Delsarte–Yudin bounds for 139 particles on the sphere S⁴ with the Yukawa repulsion exp(−5r)/r

N = 139 classical particles lie on the unit sphere in ℝ⁵, and r is the chord between two. The energy E sums exp(−5r)/r over all 9591 pairs, and E₀ is its minimum.

Bounds are rounded outwards (lower ones down, upper ones up). Gaps come from the printed bounds.

Write exp(−5r)/r as f(t), with t = x·y = 1 − r²/2. The zonal polynomials of S⁴ are P₁ = t, P₂ = (5t² − 1)/4, P₃ = (7t³ − 3t)/4, P₄ = (21t⁴ − 14t² + 1)/8, P₅ = (33t⁵ − 30t³ + 5t)/8, P₆ = (429t⁶ − 495t⁴ + 135t² − 5)/64, … By the addition theorem, each structure factor S_k = 1 + (2/139) Σ_pairs P_k(t) is a sum of squares. For h = Σ c_k P_k,
E = 9660.5 c₀ − 69.5 h(1) + Σ_pairs (f − h) + 69.5 Σ_(k≥1) c_k S_k,
so E₀ ≥ 9660.5 c₀ − 69.5 h(1) if h ≤ f and c₁, c₂, … ≥ 0.

Where should h touch f? The uniform moments are ⟨t^j⟩ = 0, 1/5, 0, 3/35, 0, 1/21, 0, 1/33, 0, … If S₁ to S_m vanished, a particle's 138 partners would have Σ t^j = 139⟨t^j⟩ − 1 = −1, 134/5, −1, 382/35, −1, 118/21, −1, 106/33, −1, … up to j = m. Rule m, the Gauss or Radau quadrature for these sums, puts w partners at each root t of a polynomial. As f's derivatives are nonnegative, its Hermite interpolant there is an h ≤ f. Each has c_k ≥ 0, and proves E₀ ≥ 69.5 Σ w f. The last column is the rule's own 1 + Σ w P_(m+1)(t), which no real configuration can make negative. All entries are calculated from the unrounded t and w.
m | polynomial | t (w) | f(t) | lower bound | S_(m+1)
1 | 138t + 1 | −0.007 (138) | 0.0005833 | 5.5 | −33
2 | (t + 1)(685t − 129) | −1 (22.71), 0.188 (115.29) | 2.270×10⁻⁵, 0.001343 | 10.7 | −37
3 | 665t² + 20t − 129 | −0.456 (67.78), 0.426 (70.22) | 0.0001155, 0.004391 | 21.9 | −15
4 | (t + 1)(903t² − 218t − 129) | −1 (6.67), −0.276 (78.5), 0.517 (52.83) | 2.270×10⁻⁵, 0.0002126, 0.007491 | 28.6 | −16
5 | 833t³ + 70t² − 337t − 10 | −0.665 (30.7), −0.030 (72.02), 0.611 (35.28) | 5.971×10⁻⁵, 0.0005336, 0.01375 | 36.50 | −7.6
6 | (t + 1)(2289t³ − 483t² − 763t + 69) | −1 (2.55), −0.528 (42.44), 0.088 (64.95), 0.652 (28.05) | 2.270×10⁻⁵, 9.144×10⁻⁵, 0.0008631, 0.01844 | 40.12 | −7.1
7 | 1869t⁴ + 420t³ − 1106t² − 140t + 69 | −0.782 (14.26), −0.334 (48.19), 0.207 (53.28), 0.685 (22.27) | 4.215×10⁻⁵, 0.0001738, 0.001460, 0.02372 | 42.73 | −2.7
8 | (t + 1)(2277t⁴ + 12t³ − 1242t² − 4t + 69) | −1 (0.99), −0.696 (20.39), −0.252 (47.92), 0.249 (48.1), 0.694 (20.6) | 2.270×10⁻⁵, 5.444×10⁻⁵, 0.0002313, 0.001779, 0.02554 | 43.359 | 0.11
At m = 9, 1122t⁵ + 1155t⁴ − 600t³ − 630t² + 30t + 35 has a root outside (−1, 1). Rule 8 has S₁₀ = 8.2, S₁₁ = −0.10, S₁₂ = −2.5, S₁₃ = 0.067, S₁₄ = 2.5.

For an explicit h of degree 5, round the nodes to −0.7, −0.7, 0, 0, 0.6, 0.6 (doubled where h is tangent). Calculated unrounded and shown to 6 decimals, f's divided differences are
order 0: 0.000054, 0.000054, 0.000601, 0.000601, 0.012771, 0.012771
order 1: 0.000162, 0.000781, 0.002424, 0.020284, 0.087357
order 2: 0.000885, 0.002346, 0.029768, 0.111788
order 3: 0.002087, 0.021094, 0.1367
order 4: 0.01462, 0.088928
order 5: 0.05716
h = 0.000054 + 0.000162(t + 0.7) + 0.000885(t + 0.7)² + 0.002087(t + 0.7)²t + 0.01462(t + 0.7)²t² + 0.05716(t + 0.7)²t²(t − 0.6)
= 0.000601 + 0.002424t − 0.005834t² + 0.00255t³ + 0.060348t⁴ + 0.05716t⁵
= 0.004607 + 0.017126 P₁ + 0.027519 P₂ + 0.03115 P₃ + 0.02299 P₄ + 0.013857 P₅.
Here f − h = (t + 0.7)²t²(t − 0.6)² f⁽⁶⁾(ξ)/720 ≥ 0, h(1) = 0.11725 and E₀ ≥ 36.3.

Rule 8 violates S₁₁ ≥ 0. Linear programs go further, with h ≤ f proved in interval arithmetic.
degree | k > 8 held at S_k ≈ 0 | nearest shells t (w) with w ≥ 0.01, uncertified | lower bound | next S_k ≤ −0.002 (k ≤ 26) | seconds
11 | 11 | −0.252 (47.9), 0.249 (48.07), 0.694 (20.59) | 43.361 | S₁₂ = −2.6 | 0.04
12 | 12 | −0.143 (31.01), 0.268 (44.39), 0.696 (20.14) | 43.477 | S₁₃ = −1.5 | 0.05
13 | 11, 12, 13 | −0.049 (23.19), 0.281 (40.99), 0.697 (19.9) | 43.527 | S₁₄ = −0.76 | 0.05
14 | 11, 12, 13, 14 | −0.006 (21.85), 0.288 (38.96), 0.698 (19.8) | 43.548 | S₂₁ = −0.19 | 0.06
26 | 11, 12, 13, 14, 21 | −0.002 (21.54), 0.289 (38.8), 0.698 (19.79) | 43.549 | – | 0.09

The best of 693 numerical descents has, numerically, 93 kinds of site, with t from −0.996 to 0.778. Its verified energy gives 43.549 ≤ E₀ ≤ 44.296. Relative to the upper bound, the gap is 88% at degree 1, 76% at 2, 51% at 3, 35% at 4, 18% at 5, 9.4% at 6, 3.5% at 7, 2.1% at 8, 2.1% at 11, 1.8% at 12, 1.7% at 13, 1.7% at 14 and 1.7% at 26.

Of the remaining gap of 0.747, Σ (f − h) supplies 58.0% (all shares are uncertified, and from unrounded values). Here the trial's pairs are assigned to the relaxed optimum's nearest shell in t:
r | partners, relaxed | partners, trial | share of gap
0.777 | 19.8 | 20.35 | 47.9%
1.193 | 38.8 | 37.02 | 8.7%
1.415 | 21.5 | 24.82 | 0.5%
1.616 | 35.5 | 21.94 | 0.1%
1.675 | 3.23 | 16.69 | 0.1%
1.842 | 16.0 | 11.18 | 0.2%
1.912 | 2.35 | 5.48 | 0.2%
2.000 | 0.70 | 0.52 | 0.3%
The S_k supply 42.0%, with 9.2% from those that the next table leaves out. Forbidding P_k at degree 26 adds the last column to the relative gap. A 0 means zero within the solvers' tolerance.
k | c_k | relaxed S_k | trial S_k | share of gap | loss
1 | 0.0234 | 0 | 7.6×10⁻⁶ | under 0.1% | 96%
2 | 0.0424 | 0 | 0.00065 | 0.3% | 80%
6 | 0.0271 | 0 | 0.011 | 2.7% | 14%
7 | 0.0131 | 0 | 0.044 | 5.3% | 6.2%
8 | 0.00374 | 0 | 0.21 | 7.4% | 0.75%
9 | 0 | 1.3 | 2.5 | 0% | 0
10 | 0 | 5.9 | 2.9 | 0% | 0
11 | 0.00111 | 0 | 0.94 | 9.7% | 0.086%
12 | 0.00168 | 0 | 0.48 | 7.4% | 0.42%

No slack term can exceed the gap, so a ground state has every r ≥ 0.26 (by interval bounds on the last f − h; the trial's least is 0.666) and S₁ ≤ 0.747/(69.5c₁) ≤ 0.46, or |Σx| ≤ 8.0.